Orientation of ¹¹⁵In¹⁹F in 20 kV/cm and 1500 GW/cm²

Treat ¹¹⁵In¹⁹F as a rigid linear rotor with B = 7.844 GHz. A static field of 20 kV/cm acts on its dipole of 3.48 D, and a nonresonant laser of 1500 GW/cm², polarized along that field, acts on its polarizability anisotropy of 0.95 Å³ (B3LYP/def2-TZVPPD). The coupling is 0.5034 GHz per D·kV/cm and 0.3163 GHz per Å³·GW/cm². In units of B, rounded, with constants dropped and nuclear spin ignored,

H = J² − 4.47 cos θ − 57.5 cos²θ,

where θ is the angle between axis and field. The angular momentum J has projection M = 2 on the field. Bound the lowest energy E in this sector, and its ⟨cos θ⟩. All claims are about this model, not about experiment.

Bounds, including derived ones and the tabulated min U and max U, are rounded outwards (lower ones down, upper ones up). Slacks come from the printed numbers.

Put c = cos θ and write the state's θ dependence as (1 − c²)f(c). Then H takes f to −(1 − c²)f″ + 6cf′ + (6 − 4.47c − 57.5c²)f. Dropping the derivatives gives E ≥ −55.97, from c = 1. The field-free state f = 1 has ⟨c⟩ = 0 and ⟨c²⟩ = 1/7, so E ≤ −2.21.

For f = exp(∫W dc) the local energy is

U = 6 − 4.47c − 57.5c² + 6cW − (1 − c²)(W′ + W²),

and Barta's inequalities put E between its least and greatest values on [−1, 1]. The least is concave in W, so finding a good polynomial W is a convex problem.

W = 0.7 gives U = 5.51 − 0.27c − 57.01c², with minima −51.2 at c = −1 and −51.8 at c = 1.

W = 1.2 + 5.6c gives U = −1.04 − 10.71c − 48.22c² + 13.44c³ + 31.36c⁴, with minima −20.63 at c = −1 and −20.75 at c = 0.79.

W = 3.097 + 5.83c − 2.784c² gives U ≈ −9.4214 − 16.431c − 23.8434c² + 46.3005c³ + 8.9941c⁴ − 32.4614c⁵ + 7.7507c⁶, with minima −19.109 at c = −0.84, −19.115 at c = 0.72 and −19.112 at c = 1.

In the table, Ritz's upper bound uses a polynomial f of one degree more than W. Degree 25 gives E ≤ −18.85046814, which is 16.6 below the field-free state's energy. Slack is the distance from min U up to that bound, relative to 16.6. The moments are those of the dual optimum, an uncertified distribution on the lowest points of U.

degree of W | min U | slack | max U | Ritz | ⟨c⟩ | ⟨c²⟩ | time
0 | −52 | 200% | 6 | −7 | 0.000 | 1.000 | 30 ms
1 | −20.8 | 12% | 0 | −13.2 | 0.716 | 0.621 | 40 ms
2 | −19.12 | 1.6% | −7 | −16.3 | 0.747 | 0.609 | 80 ms
3 | −18.903 | 0.32% | 6 | −17.96 | 0.640 | 0.609 | 100 ms
5 | −18.864 | 0.082% | −3 | −18.797 | 0.764 | 0.610 | 100 ms
7 | −18.85144 | 0.0059% | −15.6 | −18.8492 | 0.769 | 0.610 | 200 ms
10 | −18.85066 | 0.0012% | −17.7 | −18.85046718 | 0.769 | 0.610 | 500 ms

The state of degree 25 has ⟨c⟩ = 0.769 and ⟨c²⟩ = 0.610. Altogether −18.85066 ≤ E ≤ −18.85046814, or about −147.9 GHz for ¹¹⁵In¹⁹F. Barta's lower bound is closer than Ritz's upper one at degree 1, 2, 3, 5 and 7. The constant W = 4.47/6 would make U flat, and the bound exact, if the cos²θ coupling were W² ≈ 0.555 in place of 57.5.

E is concave in the coupling x = 4.47 of cos θ, with slope −⟨cos θ⟩. Lower bounds on either side (each from its own W), with the Ritz bound at x (rounded up), therefore enclose the slope. W of degree 0 gives E ≥ −54 at x = −25.53 and E ≥ −52 at 34.47, so (−54 + 18)/30 ≤ ⟨cos θ⟩ ≤ (−18 + 52)/30, or −1.2 ≤ ⟨cos θ⟩ ≤ 1.2 (which says nothing). W of degree 1 gives E ≥ −18.7 at x = 1.47 and E ≥ −23 at 7.47, so (−18.7 + 18.8)/3 ≤ ⟨cos θ⟩ ≤ (−18.8 + 23)/3, or 0.0 ≤ ⟨cos θ⟩ ≤ 1.4 (one side is trivial). W of degree 10 gives E ≥ −18.62006 at x = 4.17 and E ≥ −19.08142 at 4.77, so (−18.62006 + 18.85046)/0.3 ≤ ⟨cos θ⟩ ≤ (−18.85046 + 19.08142)/0.3, or 0.7680 ≤ ⟨cos θ⟩ ≤ 0.7699. The mean dipole of ¹¹⁵In¹⁹F along the field is between 2.6726 and 2.6793 D.

Gaps and ratios use the printed bounds unless stated. Intermediate decimals and uncertified values are each rounded from full precision. The final lower bound is the table's at degree 10.